A heptomino in the magnetic field B = 3

■ ■ · · ·
■ ■ ■ ■ ■

These unit squares have the origin at the picture's lower left corner. Bound the lowest eigenvalue λ₁ of the continuum (−i∇ − A)², with curl A = B and hard walls.

Bounds, including that on |A|, are rounded outwards (lower ones down, upper ones up). Percentages come from the printed bounds.

The flux is 3×7/2π = 3.34 quanta. Take A = B(−0.8y + 0.8, 0.2x − 0.5).

hull corner | A/B | squared
(0, 0) | (0.8, −0.5) | 0.89
(5, 0) | (0.8, 0.5) | 0.89
(5, 1) | (0, 0.5) | 0.25
(2, 2) | (−0.8, −0.1) | 0.65
(0, 2) | (−0.8, −0.5) | 0.89

So |A| ≤ 0.944B, and by the triangle inequality no √λₙ moves faster than 0.944 per unit of B. If the bound so carried for level n exceeds Ritz value n − 1, Lehmann–Goerisch restores tight lower bounds below n. Each step thus spends at least one level. At B = 0, where Lehmann–Goerisch starts the chain from Liu's bound on a higher level, 4.6990 ≤ λ₁ ≤ 4.6992. Each row carries one bound to the next field, checks it against the Ritz value below it, and encloses λ₁ there.

at the old B | new B | carried bound | Ritz | λ₁
λ₂₃ ≥ 53.39 | 0.26 | (√53.39 − 0.24544)² ≥ 49.86 | λ₂₂ ≤ 49.43 | 4.703 to 4.704
λ₂₁ ≥ 49.00 | 0.36 | (√49.00 − 0.0944)² ≥ 47.68 | λ₂₀ ≤ 47.23 | 4.707 to 4.708
λ₂₀ ≥ 46.97 | 0.48 | (√46.97 − 0.11328)² ≥ 45.43 | λ₁₉ ≤ 45.11 | 4.714 to 4.715
λ₁₉ ≥ 44.81 | 0.54 | (√44.81 − 0.05664)² ≥ 44.05 | λ₁₈ ≤ 43.73 | 4.718 to 4.719
λ₁₈ ≥ 43.51 | 0.62 | (√43.51 − 0.07552)² ≥ 42.51 | λ₁₇ ≤ 42.28 | 4.724 to 4.725
λ₁₇ ≥ 42.03 | 0.68 | (√42.03 − 0.05664)² ≥ 41.29 | λ₁₆ ≤ 41.01 | 4.729 to 4.731
λ₁₆ ≥ 40.81 | 0.72 | (√40.81 − 0.03776)² ≥ 40.32 | λ₁₅ ≤ 40.14 | 4.733 to 4.734
λ₁₅ ≥ 39.90 | 0.74 | (√39.90 − 0.01888)² ≥ 39.66 | λ₁₄ ≤ 39.21 | 4.735 to 4.736
λ₁₄ ≥ 38.98 | 1.08 | (√38.98 − 0.32096)² ≥ 35.07 | λ₁₃ ≤ 34.77 | 4.776 to 4.778
λ₁₃ ≥ 34.66 | 1.32 | (√34.66 − 0.22656)² ≥ 32.04 | λ₁₂ ≤ 31.81 | 4.815 to 4.816
λ₁₂ ≥ 31.72 | 1.64 | (√31.72 − 0.30208)² ≥ 28.40 | λ₁₁ ≤ 28.23 | 4.877 to 4.879
λ₁₁ ≥ 28.10 | 1.78 | (√28.10 − 0.13216)² ≥ 26.71 | λ₁₀ ≤ 26.51 | 4.909 to 4.910
λ₁₀ ≥ 26.40 | 1.84 | (√26.40 − 0.05664)² ≥ 25.82 | λ₉ ≤ 25.56 | 4.923 to 4.925
λ₉ ≥ 25.52 | 2.16 | (√25.52 − 0.30208)² ≥ 22.55 | λ₈ ≤ 22.34 | 5.008 to 5.009
λ₈ ≥ 22.29 | 2.58 | (√22.29 − 0.39648)² ≥ 18.70 | λ₇ ≤ 18.58 | 5.138 to 5.139
λ₇ ≥ 18.55 | 2.86 | (√18.55 − 0.26432)² ≥ 16.34 | λ₆ ≤ 16.27 | 5.237 to 5.238
λ₆ ≥ 16.20 | 2.98 | (√16.20 − 0.11328)² ≥ 15.30 | λ₅ ≤ 15.14 | 5.282 to 5.283
λ₅ ≥ 15.11 | 3 | (√15.11 − 0.01888)² ≥ 14.96 | λ₄ ≤ 12.93 | 5.28997 to 5.29018

After 18 steps with 921 quintic functions (4.6 s), 5.28997 ≤ λ₁ ≤ 5.29018, a width of 0.036% of the magnetic shift, which is about 5.29018 − 4.6990 = 0.59118. Also 9.327 ≤ λ₂ ≤ 9.329 and 11.05 ≤ λ₃ ≤ 11.06. The Landau bound λ₁ ≥ B reaches 57% of λ₁, and the diamagnetic bound, which is the field-free 4.6990, reaches 89%. Uncertified, the field-free state has the position covariance C ≈ [0.160, −0.017; −0.017, 0.133], so its shift B² det C/tr C ≈ 0.645 in the best linear gauge is 1.09 times the true one.